An electron in a hard sphere with an electric field and a magnetic field

In atomic units and without spin, H = ½(p + A)² + 30z, with A = 2(−y, x, 0), in the continuum ball r < 1, with ψ = 0 at its wall. Enclose E, the lowest level with L_z = 0. Levels are counted within that sector.

Bounds are rounded outwards (lower ones and floors down, upper ones up). Gaps come from the printed numbers.

Split off U = 30z + 2(x² + y²), which is at least −30 in the ball. The rest, including 2L_z, separates, and local energies bound its first levels:
level | orbital | at least | with U = −30
1 | 1s | 4.93 | −25.07
2 | 2p | 10.09 | −19.91
3 | 3d | 16.60 | −13.40
4 | 2s | 19.73 | −10.27
5 | 4f | 24.41 | −5.59
6 | 3p | 29.83 | −0.17
7 | 5g | 33.47 | 3.47
8 | 4d | 41.35 | 11.35
9 | 6h | 43.76 | 13.76

Try f = (1 − r)Y(0, 0), where Y(ℓ, m) are normalized spherical harmonics with Condon–Shortley signs.
  zY(0, 0) = r[(√3/3)Y(1, 0)], and ⟨r⟩ = 1/2.
  (x² + y²)Y(0, 0) = r²[(2/3)Y(0, 0) − (2√5/15)Y(2, 0)], and ⟨r²⟩ = 2/7.
With ⟨½p²⟩ = 5, E ≤ 5 + 8/21 ≤ 5.39, and the variance is 91.01. Temple's bound E ≥ ⟨H⟩ − variance/(ρ − ⟨H⟩) needs a floor ρ under level 2 but above ⟨H⟩, and −19.91 is too low.

To raise it, replace U by sU − 30(1 − s), so that every level rises with s. A floor ρ for one level then stays valid at larger s. There, each negative root of (H − ρ)v = μ(H − ρ)²v in a basis gives a floor ρ + 1/μ for one of the levels below (Lehmann). With 105 polynomials, and each s chosen beforehand from their Ritz values:
s | floor used | new floors, from level 1 | seconds, given the matrices
0.05 | 13.76 for level 9 | −23.59, −18.40, −11.88, −8.75, −4.07, 1.35, 5.00, 12.87 | 0.004
0.25 | 12.87 for level 8 | −18.44, −12.40, −5.83, −2.89, 2.03, 7.38, 11.11 | 0.004
0.35 | 11.11 for level 7 | −16.23, −9.51, −2.86, −0.05, 5.07, 10.39 | 0.004
0.5 | 10.39 for level 6 | −13.23, −5.38, 1.45, 4.14, 9.59 | 0.004
0.65 | 9.59 for level 5 | −10.53, −1.51, 5.50, 8.31 | 0.004
0.75 | 8.31 for level 4 | −8.84, 0.92, 8.04 | 0.004
1 | 8.04 for level 3 | −4.94, 6.58 | 0.003
With ρ = 6.58 as the floor for level 2, the single function f gives about 5.381 − 91.01/1.199, so E ≥ −71. Four orthogonal functions, each normalized, do better:
function | row of H | row of H² | coefficient
(1 − r)Y(0, 0) | 5.38, 0.25, 9.26, −0.21 | 119.97, 64.02, 151.99, 87.40 | 10
(1 − r)(r − 1/2)Y(0, 0) | 0.25, 21.44, 6.12, −0.22 | 64.02, 750.42, 220.86, 87.86 | 1
r(1 − r)Y(1, 0) | 9.26, 6.12, 10.83, 10.00 | 151.99, 220.86, 373.19, 302.91 | −6
r²(1 − r)Y(2, 0) | −0.21, −0.22, 10.00, 18.48 | 87.40, 87.86, 302.91, 714.05 | 1
That mixture has ⟨H⟩ ≈ −336.48/138 ≈ −2.44, ⟨H²⟩ ≈ 5576.39/138 ≈ 40.41 and variance 34.5, so −6.3 ≤ E ≤ −2.4.

Lehmann's lower bound is Temple's for the best mixture. Here it and Ritz's upper bound use polynomials in r, x, y and z that vanish at the wall, and Δ ≈ 11.5 is the distance to level 2.
degree | functions | Lehmann from 6.58 | Ritz | gap/Δ | seconds, given the matrices
1 | 1 | −71 | 6 | 6.7 | 0.003
2 | 3 | −7.0 | −2.0 | 0.43 | 0.002
3 | 6 | −5.5 | −4.1 | 0.12 | 0.004
4 | 10 | −5.00 | −4.76 | 0.021 | 0.006
5 | 15 | −4.940 | −4.911 | 0.0025 | 0.006
7 | 28 | −4.93403 | −4.93344 | 5.1e-5 | 0.004
9 | 45 | −4.933634 | −4.933621 | 1.1e-6 | 0.005
11 | 66 | −4.933621831 | −4.933621799 | 2.8e-9 | 0.01
The first floor, −19.91, is below E itself.

The best function has ⟨z⟩ ≈ −0.513 (f has 0) and ⟨x² + y²⟩ ≈ 0.125 (f has 0.190), and its largest weights are 0.4401 on Y(1, 0), 0.3862 on Y(0, 0), 0.1465 on Y(2, 0), 0.0245 on Y(3, 0) and 0.0025 on Y(4, 0) (uncertified).

Scaling the applied fields:
factor | steps in s | level 2's floor before | after | lower | upper
0.1 | 1 | 7.09 | 10.09 | 4.7770 | 4.7771
0.3 | 2 | 1.09 | 9.99 | 3.6268 | 3.6269
0.7 | 5 | −10.91 | 8.64 | −0.7276 | −0.7275
1 | 7 | −19.91 | 6.58 | −4.9337 | −4.9336
1.3 | 8 | −28.91 | 3.87 | −9.5980 | −9.5979